Vibrational levels v = 0 to 5 of ¹⁰B⁷⁹Br

The ¹Σ⁺ state of ¹⁰B⁷⁹Br, not rotating, is modelled in cm⁻¹ on the whole line by

H = −4.857 d²/dx² + V, V = 26200y² + 200y³ + 2800y⁴ + 2600y⁵ + 2000y⁶, y = 1 − e⁻ˣ < 1.

Here x = 1.6(r − 1.903) for a bond length r in Å, and the reduced mass 8.8856 u gives the kinetic coefficient K = 4.857. V was fitted to CCSD(T)/def2-TZVPP energies from 1.65 to 2.33 Å (rms error 0.9 cm⁻¹ about its unrounded minimum) and made to keep a single well outside that range; the rounded numbers define H.

Enclose the eigenvalues E₀ < … < E₅. Could a single Morse curve have these 6 levels? All claims are about this model, not about experiment.

Bounds, including derived ones and any figure marked "at least", are rounded outwards (lower ones down, upper ones up). Unless stated otherwise, widths and differences come from the printed numbers.

A lower bound on E₅ from a trial function needs one on E₆ first. The Morse curve M = 26700(y + 0.0008)² − 25 lies under V, since V − M ≈ 24.98 − 42.72y − 500y² + 200y³ + 2800y⁴ + 2600y⁵ + 2000y⁶ is never negative for y ≤ 1 (Sturm's theorem). Its levels, 720.8036(v + ½) − 4.857(v + ½)² − 25, are lower bounds by the min–max principle: E₀ ≥ 334.1, E₁ ≥ 1045.2, E₂ ≥ 1746.6, E₃ ≥ 2438.3, E₄ ≥ 3120.2, E₅ ≥ 3792.4 and E₆ ≥ 4455.0.

As trial functions take φ_v = exp(−(73.65 − v)x − 74.1e⁻ˣ) L_v^(147.3 − 2v)(148.2e⁻ˣ), with L a Laguerre polynomial. They are the eigenfunctions of a Morse curve close to 26669(y + 0.000675)², and their mean energies ε and variances σ² are rational. Kato's inequalities, ε − σ²/(β − ε) ≤ E_v ≤ ε + σ²/(ε − α) for E_(v−1) ≤ α < ε < β ≤ E_(v+1), pass each level's best bound so far to its neighbour. Going down, the first step is 3805.9337 − 156.04/(4455.0 − 3805.9337) for E₅. Going up from E₀ ≤ 355.932, the first step is 1061.4077 + 40.91/705.4757 for E₁.

v | ε | σ² | lower | upper
0 | 355.9313 | 18.56 | 355.904 | 355.932
1 | 1061.4077 | 40.91 | 1061.349 | 1061.466
2 | 1759.0155 | 56.79 | 1758.933 | 1759.097
3 | 2448.8885 | 59.80 | 2448.800 | 2448.976
4 | 3131.1544 | 73.605 | 3131.045 | 3131.263
5 | 3805.9337 | 156.04 | 3805.693 | 3806.166

Lehmann's method uses all functions at once: if (H − λ)(H − 4455.0) is negative on a j-dimensional space, at least j levels lie between λ and 4455.0, and as at most 6 lie below that, E_(6−j) > λ. Take exp(−(68.65 + k)x − 74.1e⁻ˣ) for k = 0, …, N − 1, which span φ₀ to φ₅ at N = 6. With Ritz values from above, the widths, in parts per million of the fundamental (705.5 cm⁻¹), are as follows. The first row is the table above, and the others are taken before rounding. Only the first row's time includes optimizing the exponents.

functions | E₀ | E₁ | E₂ | E₃ | E₄ | E₅ | time
one each | 40 | 170 | 230 | 250 | 310 | 670 | 700 ms
N = 6 | 0.0034 | 0.10 | 0.47 | 23 | 57 | 300 | 8 ms
N = 10 | <0.001 | <0.001 | <0.001 | 0.0033 | 0.015 | 26 | 10 ms
N = 14 | <0.001 | <0.001 | <0.001 | <0.001 | <0.001 | 0.0047 | 20 ms

Combining the same 6 functions divides the width by 12000 for E₀, and by 2.2 for E₅. For v = 3, ε is provably below E_v (by 0.0040), so the mean alone would have been a false upper bound. The best of these enclosures for ¹⁰B⁷⁹Br, rounded outwards, are:

v | E_v | E_v − 2E_(v−1) + E_(v−2)
0 | [355.91260, 355.91261] | –
1 | [1061.38897, 1061.38898] | –
2 | [1759.01079, 1759.01080] | [−7.85457, −7.85453]
3 | [2448.89251, 2448.89252] | [−7.74012, −7.74008]
4 | [3131.13775, 3131.13776] | [−7.63650, −7.63646]
5 | [3805.83999, 3805.84000] | [−7.54302, −7.54298]

A Morse spectrum has equal second differences, so these levels are not one. Extrapolating it from the lowest three gives 10E₂ − 15E₁ + 6E₀ for v = 5. That lies in [3804.74880, 3804.74911], and is too low by at least 1.0 cm⁻¹.

Gaps and ratios use the printed bounds unless stated. Intermediate decimals and uncertified values are each rounded from full precision.